Weighted clusters for a compass-type model on the J₁–J₂ square lattice, K = (−1, −0.5)

Spins 1/2 with Pauli matrices σ = (X, Y, Z) sit on the infinite J₁–J₂ square lattice. Its 2D cell has two sites (A1, A2), and A2(1,0) is A2 shifted by (1,0) cells. Each cell's eight bonds form two symmetry classes:
class 1, K₁ = −1: x-bonds A1–A2, A1–A2(1,0), A1–A2(0,1), A1–A2(1,1) (first neighbours, making a connected net)
class 2, K₂ = −0.5: y-bonds A1–A1(1,0), A2–A2(0,1); z-bonds A1–A1(0,1), A2–A2(1,0) (second neighbours, making separate nets)
H = Σ K σᵞᵢσᵞⱼ counts each bond once. Here γ is the bond's own axis. Bound the ground-state energy per site, e.

Bounds are rounded outwards (lower ones down, upper ones up). Gaps and percentages come from the printed numbers.

Let k₁, k₂ be the means of ⟨σᵞσᵞ⟩ over each class. Then e = −2k₁ − k₂. A symmetry that permutes the bonds' axes permutes X, Y and Z with them, by a rotation that includes time reversal if the permutation is odd. A site's half of its bonds splits by axis into anticommuting sums, with norms (2, 0.5, 0.5) at A1. Their squares add, so e ≥ −√(2² + 0.5² + 0.5²) ≥ −2.1214.

Any state bounds e from above. These repeat a unit along the given cell vectors, perhaps with commuting or disjoint gates on top, so that interval arithmetic can evaluate them on the infinite lattice.
optimized unit | repeated by | e ≤
two unentangled spins | (1,0) (0,1) | −2 + 10⁻⁶
two spins with 8 commuting gates exp(−iθSᶻSᶻ), one a bond, in local axes | (1,0) (0,1) | −2.0310
one 16-site cluster | (2,2) (2,−2) | −2.0176
one 16-site cluster joined by three 4-site gates | (2,−2) (1,3) | −2.0242

For Anderson's cluster bound, spread one cell's total couplings, −4 for k₁ and −2 for k₂, over the matching terms in a cluster, to make an operator W. Averaged over its symmetry copies, ⟨W⟩ = 2e in the ground state, so e ≥ λ/2 for its lowest eigenvalue λ. The weights can be tuned, and other terms added with weights that cancel over equivalent places, since neither changes that average. These are six of 50 clusters tried with tuned weights, each the best trade-off of bound and simplicity in its size range, except IV, picked as a weaker contrast:
I, a class-2 bond with three of its twelve neighbours: A1, A1(1,0), A2(1,0), A2(1,1), A1(0,−1)
II, a triangle with four of its twelve neighbours: A1, A2, A1(0,−1), A2(1,0), A2(−1,0), A2(0,1), A2(0,−1)
III, A1 with its eight neighbours: A1, A2, A2(1,0), A2(0,1), A2(1,1), A1(1,0), A1(−1,0), A1(0,1), A1(0,−1)
IV, A1 with four of its eight neighbours and four further sites: A1, A2, A2(1,0), A2(0,1), A2(1,1), A1(1,1), A1(1,−1), A1(−1,1), A1(−1,−1)
V, a class-1 bond with eight of its ten neighbours: A1, A2, A1(−1,0), A1(0,−1), A2(1,0), A2(0,1), A1(1,0), A1(0,1), A2(−1,0), A2(0,−1)
VI, a class-1 bond with its ten neighbours: A1, A2, A1(−1,−1), A2(1,1), A1(−1,0), A1(0,−1), A2(1,0), A2(0,1), A1(1,0), A1(0,1), A2(−1,0), A2(0,−1)

The table has certified lower bounds on e, with the number of free weights in brackets. The gap is from a row's best bound to the best trial state's energy, relative to that energy's magnitude, 2.0310.
cluster | sites | bonds by class | equal weights | tuned weights | added pair terms | added four-site terms | gap | seconds
I | 5 | 5+3 | −2.1125 | −2.1016 (6) | −2.0740 (21) | −2.0718 (51) | 2.0% | 0.1
II | 7 | 6+5 | −2.0964 | −2.0648 (5) | −2.0369 (27) | not run | 0.29% | 0.4
III | 9 | 12+8 | −2.0633 | −2.0463 (2) | −2.0352 (9) | −2.0350 (79) | 0.20% | 2
IV | 9 | 8+4 | −2.1214 | −2.1214 (1) | −2.0635 (5) | −2.0634 (7) | 1.6% | 0.5
V | 10 | 11+8 | −2.0723 | −2.0360 (4) | −2.0354 (24) | not run | 0.22% | 1
VI | 12 | 17+12 | −2.0568 | −2.0349 (7) | −2.0339 (39) | not run | 0.14% | 11
On VI, tuned weights close 85% of the gap from −2.0568 and added pair terms 3.9%. The 7 sites of II beat the 9 of IV by 0.0265.

Number the sites of V from 1 to 10. Each row's terms share its weight evenly.
for | terms | equal weight | mean in a ground state of that W | tuned weight
k₁ | 1–2 | −4/11 | 0.917 | −1.9
k₁ | 1–5, 1–6, 2–3, 2–4 | −16/11 | 0.950 | −3.4
k₁ | 3–6, 4–5 | −8/11 | 0.985 | 1.3
k₁ | 3–9, 4–10, 5–7, 6–8 | −16/11 | 0.978 | 0
k₂ | 1–3, 1–4, 2–5, 2–6 | −1 | 0.119 | −1
k₂ | 1–7, 1–8, 2–9, 2–10 | −1 | 0.172 | −1
Equal weights let k₁ be 0.917 on 1–2 but 0.985 on the equivalent 3–6. Tuning gives these two terms the weights −1.9 and 0.65, and both means become 0.979 in a mixture of the tuned W's lowest states. With these rounded weights, interval Cholesky factorization proves W ≥ −4.0725, so e ≥ −2.0363. The table's −2.0360 comes from a separate certificate, with the weights tuned to seven decimals.

The best lower bound is the table's entry for VI with added pair terms, whose certificate isn't printed. So −2.0339 ≤ e ≤ −2.0310, which is 0.0310 to 0.0339 below the unentangled state's −2. Diagonalizing 16 sites with periods (2,2) (2,−2) gives an uncertified −2.0315.
uncertified mean | optimum of cluster VI | best trial state | difference × coefficient in e
k₁ | 0.9816 | 0.9847 | −0.0062
k₂ | 0.0706 | 0.0618 | 0.0088
The last column adds up to 0.0026, which differs from cluster VI's gap of 0.0029 owing to rounding.

Retuning cluster V, without added terms, at other values of K₂ gives these bounds, beside its uncertified means:
K₂ | e ≥ | k₁ | k₂
−1.1 | −2.2229 | 0.83 | 0.26
−0.9 | −2.1360 | 0.91 | 0.18
−0.7 | −2.0758 | 0.95 | 0.12
−0.3 | −2.0122 | 0.99 | 0.04
−0.1 | −2.0013 | 1.00 | 0.01
0.3 | −2.0122 | 0.99 | −0.04
Used as a trial state at another K₂, the original ground state has energy e + (2k₂)(K₂ + 0.5), which can't be below that row's bound. Since e ≤ −2.0310, K₂ = −0.3 gives k₂ ≥ (−2.0122 + 2.0310)/0.4 ≥ 0.047 and K₂ = −0.7 gives k₂ ≤ (−2.0758 + 2.0310)/(−0.4) ≤ 0.112.